A moment bootstrap for the attractive Hubbard model on a chain with triangles and five sites per cell at n = 3/10

Spin-½ electrons move on an infinite one-dimensional lattice with sites A, B, C, D and E in each cell. Each cell's bonds, with the far end's cell offset in brackets, are of four types:
  α: A–C, C–E
  β: A–D, D–E
  γ: A–E
  δ: B–D, B–D(1)
Coordination numbers are 3 for A and E, 2 for B and C, and 4 for D.

  H = −Σ_bonds t T_ij + Σ_sites U d_i,

with T_ij = Σ_σ (c†_iσ c_jσ + h.c.), n_i = n_i↑ + n_i↓ and d_i = n_i↑ n_i↓. Here t = 1 and U = −2. There are n = 3/10 electrons per site, or 3/2 per cell, and e is the ground-state energy per site. Which families of operators raise the lower bound on e most?

Bounds on e are rounded outwards (lower ones down, upper ones up). Gaps and percentages come from the rounded bounds.

For any operators O_a, the matrix ⟨O_a† O_b⟩ is positive semidefinite. The expectation values (moments) of a ground state averaged over the symmetries of H obey this. So the least energy of all symmetric moments that do, and that have the given density, is a lower bound, which a sum of squares certifies. Sites are named by position, so B1 is site B of cell 1. The equations of motion
  [c↑(A0), H] = −2 n↓(A0) c↑(A0) − [c↑(C0) + c↑(D0) + c↑(E0)],
  [c↑(B0), H] = −2 n↓(B0) c↑(B0) − [c↑(D0) + c↑(D1)],
  [c↑(C0), H] = −[c↑(A0) + c↑(E0)] − 2 n↓(C0) c↑(C0)
suggest which O to try.

Positive density matrices on single bonds, kept throughout, give e ≥ −1.03560. At that optimum the amplitudes g = ⟨c†_i↑ c_j↑⟩ around site D have Σg² = 2 × 0.189² + 2 × 0.168² ≈ 0.128, within Pauli's limit ⟨n↑⟩(1 − ⟨n↑⟩) = 0.251 × 0.749 ≈ 0.188. Operators are taken from windows: those of radius 0 to 2, counted in bonds, around the sites A0 B0 C0 D0 E0 hold 5, 7 and 11 sites. Taking as O every c_i and c†_i in the largest window gives −1.01556. That optimum has Σg² = 2 × 0.182² + 2 × 0.134² ≈ 0.102. The site is empty, spin up, spin down or doubly occupied with probabilities 0.706, 0.0625, 0.0625 and 0.169, for which Cauchy–Schwarz allows 0.0625(√0.706 + √0.169)² ≈ 0.098, so no state has these moments. Adding b_iσ = (2n_i,−σ − 1)c_iσ gives −0.94342. With windows of radius 0, 1 and 2 this bound is −1.00225, −0.95867 and −0.94342.

Upper bounds come from trial states. Uncorrelated sites, filled at random so as to minimize just the on-site terms, have energy −0.3. A BCS state (on-site pair amplitudes up to 0.14) gives e ≤ −0.90257. Matrix-product states of bond dimension 16, 40 and 100 give e ≤ −0.91479, −0.91537 and −0.91542. A gap is the distance from a lower bound to −0.91542, relative to the energy −0.3 + 0.91542 = 0.61542 gained over the uncorrelated sites.

Each round now tries every remaining family and keeps the best. One-site operators fill the window of radius 1, and the others that of radius 0, which has 6 bonds. Here a pair i, j is a bond; a triple i, j, k is any three connected sites; l is two bonds from i; ñ_i = n_i − 1; S is the spin. Adjoints and all spin components are included. The 3-site ρ is the density matrix of the sites A0 C0 E0, A0 D0 E0, A0 C0 D0, A0 B0 D0, B0 D0 D1 and B0 B1 D1. A ground state also has ⟨[H, O]⟩ = 0, which is tried for number-conserving O of low degree whose equation needs no new moments. Each entry is the rise of the rounded lower bound, in percent of the distance 0.02800 from −0.94342 to the upper bound, and 0 stands for anything under 0.05.
family | new moments at first | round 1 | round 2 | round 3 | round 4 | round 5 | round 6
{n_i, n_i², S_i, c†_i c_j} | 105 | 38.2 | 0.2 | 0.1 | 0.3 | 0.3 | 0
{c_i c_i, c_i c_j} | 41 | 0 | 0 | 0.1 | 0.1 | 0.1 | 0
ñ_i c_j | 120 | 49.3 | 5.8 | 1.2 | 1.3 | 2.0 | 0.6
S_i c_j | 130 | 60.6 | kept | kept | kept | kept | kept
c†_i c_j c_j | 124 | 39.2 | 7.6 | kept | kept | kept | kept
S_i S_j | 15 | 0 | 0 | 0 | 0 | 0 | 0
{c†_i b_j, b†_i b_j} | 165 | 34.9 | 0.2 | 0.2 | 0.1 | 0 | 0
ñ_i b_j | 120 | 47.4 | 2.4 | 0.7 | 1.1 | 1.1 | 0.2
c†_i c_j c_k | 396 | 59.1 | 6.9 | 2.5 | kept | kept | kept
S_i S_l | 8 | 0 | 0 | 0 | 0 | 0 | 0
3-site ρ | 326 | 34.9 | 2.4 | 1.1 | 1.5 | 2.1 | kept
⟨[H, O]⟩ = 0 | 0 | 4.6 | 1.2 | 0.9 | 1.6 | kept | kept
Most of what c†_i c_j c_k offered in round 1 is also supplied by S_i c_j. Most of what ñ_i b_j offered in round 1 is also supplied by S_i c_j.

In the ladder each row adds to those above it. The last columns are some uncertified means at one optimum. Sums and limits use their unrounded values.
added | moments | largest matrix | seconds for this solve alone | lower bound | gap | d_i on D | T_ij on α | T_ij on β | T_ij on δ | S_i·S_j on δ | Σg² | its Cauchy–Schwarz limit
bonds only | 46 | 4 | <0.1 | −1.03560 | 20% | 0.182 | 0.428 | 0.755 | 0.671 | −0.103 | 0.128 | 0.107
c_i | 63 | 11 | <0.1 | −1.01556 | 16% | 0.169 | 0.490 | 0.727 | 0.537 | −0.055 | 0.102 | 0.098
b_i | 108 | 22 | <0.1 | −0.94342 | 4.5% | 0.098 | 0.533 | 0.768 | 0.372 | −0.027 | 0.091 | 0.146
S_i c_j | 238 | 34 | 0.1 | −0.92646 | 1.8% | 0.093 | 0.497 | 0.781 | 0.402 | −0.016 | 0.096 | 0.160
c†_i c_j c_j | 377 | 46 | 0.2 | −0.92434 | 1.4% | 0.088 | 0.501 | 0.786 | 0.395 | −0.020 | 0.097 | 0.161
c†_i c_j c_k | 763 | 82 | 1 | −0.92364 | 1.3% | 0.087 | 0.502 | 0.787 | 0.393 | −0.017 | 0.097 | 0.162
⟨[H, O]⟩ = 0 | 763 | 82 | 1 | −0.92319 | 1.3% | 0.089 | 0.492 | 0.793 | 0.397 | −0.017 | 0.098 | 0.164
3-site ρ | 953 | 82 | 3 | −0.92261 | 1.2% | 0.087 | 0.492 | 0.793 | 0.398 | −0.018 | 0.098 | 0.165
ñ_i c_j | 1047 | 94 | 2 | −0.92243 | 1.1% | 0.087 | 0.493 | 0.793 | 0.398 | −0.018 | 0.098 | 0.165
all the others at once | 1482 | 106 | 4 | −0.92238 | 1.1% | 0.087 | 0.493 | 0.793 | 0.397 | −0.018 | 0.098 | 0.165
A spin with four neighbours has Σ_j S_i·S_j ≥ −1.5. In the row 'c_i', site D holds a spin with probability 0.125, which allows −0.188, yet the sum is −0.298. The later rows respect this to 0.01 at that site.

From the bound −0.92243 after round 6, leaving out c_i costs 0.02777; b_i costs 0.00119; ⟨[H, O]⟩ = 0 costs 0.00072; c†_i c_j c_k costs 0.00063; c†_i c_j c_j costs 0.00043; S_i c_j costs 0.00033; 3-site ρ costs 0.00020; ñ_i c_j costs 0.00018.

The gap 0.00696 of the best bound splits among the terms of H by the difference of their uncertified means:
term | coefficient per site | mean in the bound | in the best trial state | part of the gap
d_i on A and E | −0.8 | 0.06931 | 0.07404 | −0.00378
d_i on B | −0.4 | 0.00997 | 0.00752 | 0.00098
d_i on C | −0.4 | 0.01906 | 0.02109 | −0.00081
d_i on D | −0.4 | 0.08707 | 0.08325 | 0.00153
T_ij on α bonds | −0.4 | 0.49262 | 0.52062 | −0.01120
T_ij on β bonds | −0.4 | 0.79281 | 0.78699 | 0.00233
T_ij on γ bonds | −0.2 | 0.73688 | 0.76771 | −0.00617
T_ij on δ bonds | −0.4 | 0.39734 | 0.33715 | 0.02408

Result: −0.92238 ≤ e ≤ −0.91542, a gap of 1.1%. The best mean-field energy found, −0.90257, is too high by 0.01285 to 0.01981.